Is there a gap in a chain of 3 species with biased exchange?

Each site of an infinite chain has the states |0⟩, |1⟩, |2⟩, and H = Σhᵢ, where hᵢ acts on 2 consecutive sites as P₁ + P₂ + P₃ + (1/2)P₄, with orthogonal projectors on
P₁: |01⟩ − 4|10⟩
P₂: |02⟩ − 3|20⟩
P₃: |12⟩ − 4|21⟩
P₄: |11⟩
Bound Δ, the infimum of the positive spectrum over all finite defects and domain walls between zero-energy states.

All bounds are rounded outwards (lower ones down, upper ones up). The percentage width comes from the printed bounds.

The moves conserve the counts N(1) and N(2). Up to period 3, the repeating patterns on which no term acts are 0 and 2.

Upper bounds. H maps a finite defect in such patterns only to other shapes and positions of it, and any positive level among these is at least Δ (z is the Bloch phase per step, tried at ±1). A search of hundreds of defects for low levels gave these examples:
- …000 1 000… only hops, in steps of 1. On it 17H = 17 − 4z − 4z⁻¹. At z = 1 this is 9/17.
- …000 2 000… only hops, in steps of 1. On it 10H = 10 − 3z − 3z⁻¹. At z = 1 this is 2/5.
- …000 11 222… reaches more than 1000 shapes. Keeping 3, 10, 40, 200, 1000 of them, always adding the narrowest neighbour (widths up to 3, 4, 5, 7, 8), and minimizing ⟨H²⟩/⟨H⟩, which ignores zero modes, gives Δ ≤ 0.535, 0.427, 0.3951, 0.38748, 0.387102.

On 3 sites, h₁+h₂ splits the strings on which it acts into connected classes:
001 010 100 (and 1 more with this spectrum): [[1,−4,0], [−4,17,−4], [0,−4,16]]/17, eigenvalues 0, 13/17, 21/17
002 020 200 (and 1 more with this spectrum): [[1,−3,0], [−3,10,−3], [0,−3,9]]/10, eigenvalues 0, 7/10, 13/10
011 101 110 (and 1 more with this spectrum): [[19,−8,0], [−8,34,−8], [0,−8,49]]/34, characteristic polynomial (x − 1)(1156x² − 2312x + 803), eigenvalues (34 − √353)/34, 1, (34 + √353)/34
012 021 102 120 201 210: [[20,−40,−40,0,0,0], [−40,177,0,0,−51,0], [−40,0,177,−51,0,0], [0,0,−51,163,0,−40], [0,−51,0,0,163,−40], [0,0,0,−40,−40,320]]/170, characteristic polynomial x(x − 2)(578x² − 1156x + 525)², eigenvalues 0, (34 − √106)/34 (×2), (34 + √106)/34 (×2), 2
111: 1

A short certificate, checked exactly, is M = {h₁,h₂} + ΣᵢΣ_P aᵢ(P) g(P) Pᵢ ≥ 0, where h = Σg(P) P:
projector | g | a₁, a₂ | g − Σa
P₁ | 1 | 0.5, 0.12 | 0.38
P₂ | 1 | 0.3, 0.32 | 0.38
P₃ | 1 | 0.11, 0.51 | 0.38
P₄ | 1/2 | 0.06, 0.06 | 0.38
The anticommutators have total weight 1 at distance 1, as in H², and farther terms commute and have products ≥ 0. So the translates of M add up to at most H² − 0.38H, and Δ ≥ 0.38.

Lower bounds. Let εₘ be the least nonzero level of m consecutive terms with open ends. Terms more than 1 apart commute, so their products are ≥ 0, and ‖h‖ ≤ 1. Squaring the block and adding its translates, as Knabe did, then gives Δ ≥ (mεₘ − 1)/(m − 1). Gosset and Mozgunov's weights j(m + 1 − j) on the terms give (28/27)(ε₆ − 3/28) at m = 6. More flexibly, a semidefinite program makes Σᵢⱼhᵢhⱼ/(m − |i − j|) − γΣhᵢ/m + Y⊗1 − 1⊗Y ≥ 0 on the block, where Y acts on the excited states of m − 1 terms, within each class of strings that they connect. Over all translates Y cancels and only distant products are missing, so H² ≥ γH and Δ ≥ γ.
m | largest matrix | εₘ ≥ | in the class of | Knabe | Gosset–Mozgunov | unknowns in Y | γ | seconds
2 | 6 | 0.4474 | 011 | none | none | 4 | 0.3851 | 0.03
3 | 12 | 0.4052 | 0112 | 0.1078 | 0.146 | 40 | 0.38687 | 0.07
4 | 30 | 0.3976 | 00112 | 0.1968 | 0.235 | 312 | 0.38699 | 0.1
5 | 90 | 0.3906 | 001122 | 0.238 | 0.270 | 2336 | 0.387011 | 2
6 | 210 | 0.3891 | 0001122 | 0.266 | 0.2924 | – | not run | 0.1

What mattered at m = 4. Each version of that inequality is limited by a worst block state (uncertified), whose products at distance 0, 1, … add up to about the best γ, in units of its energy. With Y = 0 it has 6, 44, 44, 6% of its energy on successive terms (averaged over degenerate states), whereas Y forces equal shares.
version | % of its energy in the leading parts of h | products by distance | γ
Y = 0 | P₄: 74.0, P₁: 12.6, P₃: 12.6, P₂: 0.8 | 0.630, −0.301, 0.0001, ≈0 | 0.328
no products beyond distance 1 | P₄: 78, P₁: 11, P₃: 11, the rest: <1 | 0.610, −0.225 | 0.3854
full | P₄: 78, P₁: 11, P₃: 11, the rest: <1 | 0.613, −0.226, 0.0003, ≈0 | 0.38699

So 0.387011 ≤ Δ ≤ 0.387102, a width of 0.024% of the upper bound.